A moment hierarchy for Cr₉Mn as a ring of 10

Sites 1…9 are Cr³⁺ (s = 3/2); site 10 is Mn²⁺ (s = 5/2). H = Σ J Sᵢ·Sⱼ over 10 bonds (model values, cm⁻¹):
J = 12 on 1–2, 2–3, 3–4, 4–5, 5–6, 6–7, 7–8, 8–9
J = 10 on 1–10, 9–10
It has 1,572,864 states and 2 site symmetries. Enclose its ground-state energy E₀.

Bounds, including those in the coupled state's steps, are rounded outwards (lower ones down, upper ones up). Gaps and percentages come from the printed bounds.

Luttinger–Tisza. As a matrix, J + diag(μ) ⪰ 0 for μ = 27.3 on {1,9}, 24 on {2…8} and 13.1 on {10}. Then H + ½Σ μSᵢ² is a sum of squares, and E₀ ≥ −½Σ μ s(s+1) = −½(2×27.3×3.75 + 7×24×3.75 + 13.1×8.75) ≥ −474.69. With s² instead, unentangled states have ⟨H⟩ ≥ −291.37.

Or split H into solvable pieces and their symmetry images, and add up the minima. S(A) sums the spins on the sites A:
  10 S₁·S(2,10) ≥ −10×(3/2)×(4 + 1) = −75; likewise S₉·S(8,10)
  2 S₂·S(1,3) ≥ −2×(3/2)×(3 + 1) = −12; likewise S₈·S(7,9)
  10 S₃·S(2,4) ≥ −10×(3/2)×(3 + 1) = −60; likewise S₇·S(6,8)
  2 S₄·S(3,5) ≥ −2×(3/2)×(3 + 1) = −12; likewise S₆·S(5,7)
  10 S₅·S(4,6) ≥ −10×(3/2)×(3 + 1) = −60
Pairs in several pieces get their full J: 10 + 2 = 12 on 1–2, 2–3, 3–4, 4–5 (and pairs equivalent by symmetry). So E₀ ≥ −2×75 − 2×12 − 2×60 − 2×12 − 60 = −378. Luttinger–Tisza's optimum would make 10 S₁·S(2,10) ≈ −95, below its minimum.

From above, couple spins of sizes a and b to c (a ⊗ b → c), step by step. In a coupled state Sᵢ acts as gᵢS(A) (projection theorem), with g = 1 at first. Joining A to B adds the energy K times the product S(A)·S(B), where K = Σ J gᵢgⱼ over the bonds between them:
  Align S(2,10) to 4: g = 3/8 for s = 3/2 and 5/8 for s = 5/2.
  Align S(3,5) to 3: g = 1/2.
  S₁ with S(2,10), 3/2 ⊗ 4 → 5/2: product (8.75 − 3.75 − 20)/2 = −7.5, K = 12×(3/8) + 10×(5/8) = 10.75, energy −80.625; g scales by (3.75 − 7.5)/8.75 = −3/7 and 10/7.
  S(1,2,10) with S₈, 5/2 ⊗ 3/2 → 4: product (20 − 8.75 − 3.75)/2 = 3.75, K = 0, energy 0; g scales by (8.75 + 3.75)/20 = 5/8 and 3/8.
  S(1,2,8,10) with S₉, 4 ⊗ 3/2 → 5/2: product (8.75 − 20 − 3.75)/2 = −7.5, K = 12×(3/8) + 10×(125/224) = 1129/112, energy < −75.602; g scales by (20 − 7.5)/8.75 = 10/7 and −3/7.
  S(1,2,8,9,10) with S₆, 5/2 ⊗ 3/2 → 4: product (20 − 8.75 − 3.75)/2 = 3.75, K = 0, energy 0; g scales by (8.75 + 3.75)/20 = 5/8 and 3/8.
  S(1,2,6,8,9,10) with S₇, 4 ⊗ 3/2 → 5/2: product (8.75 − 20 − 3.75)/2 = −7.5, K = 12×(3/8) + 12×(75/224) = 477/56, energy −7155/112; g scales by (20 − 7.5)/8.75 = 10/7 and −3/7.
  S(1,2,6…10) with S₄, 5/2 ⊗ 3/2 → 4: product (20 − 8.75 − 3.75)/2 = 3.75, K = 0, energy 0; g scales by (8.75 + 3.75)/20 = 5/8 and 3/8.
  S(1,2,4,6…10) with S(3,5), 4 ⊗ 3 → 1: product (2 − 20 − 12)/2 = −15, K = 12×(46875/175616)×(1/2) + 2×12×(3/8)×(1/2) + 12×(75/224)×(1/2) > 8.11043, energy < −121.656.
So E₀ ≤ −80.625 − 75.602 − 7155/112 − 121.656 < −341.76, with S = 1.

Matrix-product states of spin 1 keeping 10, 30 and 100 multiplets (1 s) certify E₀ ≤ −360.77, −361.09 and −361.09. From below, minimize ⟨H⟩ over moments that obey ⟨O†O⟩ ≥ 0 for O in a growing span of operators, and two commutator conditions that any ground state meets. Quadratics are Sᵢ·Sⱼ, Sᵢ×Sⱼ and the symmetric traceless tensors SᵢᵃSⱼᵇ (also with i = j). Gaps are relative to the best trial energy, −361.09:
  the identity and the 10 spins, which is Luttinger–Tisza with the best μ (25 moments, <0.1 s): E₀ ≥ −474.57, gap 31%
  + quadratics on the 10 bonds (153 moments, <0.1 s): E₀ ≥ −368.07, gap 1.9%
  + quadratics on 20 pairs within distance 2 (337 moments, 0.2 s): E₀ ≥ −365.58, gap 1.2%
  + quadratics on all 45 pairs (560 moments, 1 s): E₀ ≥ −363.48, gap 0.66%
  + ⟨[H, Sᵢ·Sⱼ×Sₖ]⟩ = 0 (560 moments, 1 s): E₀ ≥ −363.27, gap 0.60%
  + ⟨[O†, [H, O]]⟩ ≥ 0 (560 moments, 4 s): E₀ ≥ −362.81, gap 0.48%
  + Sᵢ(Sⱼ·Sₖ) and Sᵢ·Sⱼ×Sₖ on connected sites (1122 moments, 5 s): E₀ ≥ −361.52, gap 0.12%
So −36.152 ≤ E₀/10 ≤ −36.109. Entanglement gains at least −291.37 + 361.09 = 69.72 cm⁻¹, and the enclosure's width, 0.43, is 0.62% of that.

The quadratics gain 111.09 in reaching −363.48. That bound falls to −369.91 (6% of the gain lost) without Sᵢ·Sⱼ, falls to −422.22 (53% of the gain lost) without Sᵢ×Sⱼ and falls to −363.57 (under 1% of the gain lost) without the tensors.

Uncertified mean ⟨Sᵢ·Sⱼ⟩ in the last relaxation (trial state in brackets), for 19 of the 45 pairs:
  distance 1: −2.70 (−2.69) on 2 pairs like 1–2, −4.57 (−4.57) on 2 pairs like 1–10, −2.89 (−2.88) on 2 pairs like 2–3, −2.83 (−2.82) on 2 pairs like 3–4, −2.85 (−2.84) on 2 pairs like 4–5
  distance 2: 1.90 (1.90) on 2 pairs like 1–3, 2.01 (2.01) on 1–9
  distance 3: −1.67 (−1.68) on 2 pairs like 1–4
  distance 4: 1.54 (1.56) on 2 pairs like 1–5
  distance 5: −1.52 (−1.54) on 2 pairs like 1–6
The pieces' gap of 4.7% arises as the trial state's unrounded correlations give 10 S₁·S(2,10) ≈ −72.6 against −75, 2 S₂·S(1,3) ≈ −11.15 against −12, 10 S₃·S(2,4) ≈ −57.0 against −60, 2 S₄·S(3,5) ≈ −11.33 against −12 and 10 S₅·S(4,6) ≈ −56.9 against −60.

With ⟨H⟩ at most the trial energy, quadratics and commutators certify that in any ground state ⟨Sᵢ·Sⱼ⟩, averaged over the 2 pairs like 1–2, is in [−2.81, −2.53], below the unentangled limit −2.25. Likewise 1.6 ≤ S(S+1) ≤ 2.9, so the total spin is 1. As no loop is frustrated, Lieb–Mattis agrees.